The order of the levels of a one-electron model of I²⁵⁺

In the continuum in three dimensions, H = −½∇² + V(r) in atomic units, with V(r) = −(26 + 27/(1 + 5.4(e^(1.4r) − 1)))/r. The parameters are round model values. A level's label starts with its number of radial nodes plus ℓ + 1. In what order do the bound levels come, as 28 spin-½ particles fill them, and how short a proof does each step have?

Bounds are rounded outwards (lower ones down, upper ones up), and each staircase's heights away from the curve that it bounds, sometimes with an extra margin. Gaps between levels come from the printed numbers.

At a fixed energy ε, w = √r times the radial function obeys w″ = Qw in the variable ln r, with Q = (ℓ + ½)² + 2r²(V − ε). By Sturm's theorem its zeros count the sector's levels below ε, and raising Q can only remove zeros. So a staircase above Q can prove that one level is below ε, and a staircase below Q that the next is above. The table lists consecutive levels from a validated integration, with the running number of states. It then gives the gap to the next level, between the middles of their intervals and relative to the lower one's binding energy, a separating ε, and the fewest steps found for the two staircases, with at most 60 each and round radii.

level | E between | states | gap | ε | steps
1s | −1233 and −1232 | 2 | 81% | −534 | 5 + 4
2s | −234.07 and −234.06 | 4 | 3.7% | – | none found
2p | −225.50 and −225.49 | 10 | 64% | −153 | 6 + 6
3s | −80.07 and −80.06 | 12 | 4.4% | – | none found
3p | −76.53 and −76.52 | 18 | 8.0% | −73 | 56 + 28
3d | −70.41 and −70.40 | 28 | 47% | −60 | 9 + 8
4s | −37.09 and −37.08 | 30 | 4.2% | – | none found
4p | −35.53 and −35.52 | 36 | 7.3% | – | none found
4d | −32.92 and −32.91 | 46 | – | – | –
In this model the 28 particles close the 3d shell, at least 33.3 below 4s.

Three of these pairs of staircases are written out below. On a step of height ±k², let a be k times its length in ln r. Then y = w′/w becomes k(y + k tanh a)/(k + y tanh a) for +k², and k(y − k tan a)/(k + y tan a) for −k². A finite first step starts w at y = k, and the last step adds a zero if it's entered with y < −k. A wall is an infinitely high step, which starts w at zero or ends the count. Each row gives the radius where a step ends, its height (proved in interval arithmetic), a, the new y and the zeros so far. The proof itself uses unrounded a and y.

For 1s < −534, Q = 0.25 − 52r + 1068r² − 270r/(27e^(1.4r) − 22), and a staircase above Q must give at least one zero:
r | height | a | y | zeros
0.007 | 0.26 | – | 0.5099 | 0
0.0165 | −0.42 | 0.5557 | 0.07220 | 0
0.062 | −1.1 | 1.388 | −4.088 | 0
0.125 | 7.12 | 1.871 | 3.347 | 1
∞ | wall | – | – | 1

For 2s > −534, Q = 0.25 − 52r + 1068r² − 270r/(27e^(1.4r) − 22), and a staircase below Q must give at most one zero:
r | height | a | y | zeros
0.002 | 0.04 | – | 0.2000 | 0
0.0079 | −0.5 | 0.9714 | −0.5904 | 0
0.095 | −1.77 | 3.309 | −0.8809 | 1
∞ | 2.04 | – | k ≈ 1.428 | 1

For 2p < −153, Q = 2.25 − 52r + 306r² − 270r/(27e^(1.4r) − 22), and a staircase above Q must give at least one zero:
r | height | a | y | zeros
0.0245 | 2.26 | – | 1.503 | 0
0.042 | 0.05 | 0.1205 | 0.8471 | 0
0.063 | −1.1 | 0.4253 | 0.2724 | 0
0.155 | −2.08 | 1.298 | −2.918 | 0
0.255 | 4.74 | 1.084 | 18.29 | 1
∞ | wall | – | – | 1

For 3s > −153, Q = 0.25 − 52r + 306r² − 270r/(27e^(1.4r) − 22), and a staircase below Q must give at most two zeros:
r | height | a | y | zeros
0.0019 | 0.05 | – | 0.2236 | 0
0.0058 | −0.35 | 0.6602 | −0.1823 | 0
0.0135 | −1.06 | 0.8698 | −1.774 | 0
0.05 | −3.53 | 2.460 | −0.1416 | 1
0.25 | −4.9 | 3.563 | −1.166 | 2
∞ | 2.23 | – | k ≈ 1.493 | 2

For 3d < −60, Q = 6.25 − 52r + 120r² − 270r/(27e^(1.4r) − 22), and a staircase above Q must give at least one zero:
r | height | a | y | zeros
0.062 | 6.26 | – | 2.502 | 0
0.096 | 1.24 | 0.4869 | 1.491 | 0
0.13 | −0.55 | 0.2248 | 0.9053 | 0
0.17 | −1.86 | 0.3659 | 0.3052 | 0
0.295 | −2.86 | 0.9321 | −1.587 | 0
0.36 | −1.2 | 0.2181 | −2.695 | 0
0.45 | 2.92 | 0.3813 | −4.864 | 0
0.64 | 18.21 | 1.503 | 30.86 | 1
∞ | wall | – | – | 1

For 4s > −60, Q = 0.25 − 52r + 120r² − 270r/(27e^(1.4r) − 22), and a staircase below Q must give at most three zeros:
r | height | a | y | zeros
0.0016 | 0.08 | – | 0.2828 | 0
0.0047 | −0.24 | 0.5279 | −0.002104 | 0
0.0092 | −0.69 | 0.5579 | −0.5213 | 0
0.0175 | −1.46 | 0.7769 | −2.969 | 0
0.065 | −4.95 | 2.919 | −1.895 | 1
0.42 | −9.44 | 5.733 | −0.006877 | 3
0.56 | −4.69 | 0.6230 | −1.566 | 3
∞ | 4.69 | – | k ≈ 2.166 | 3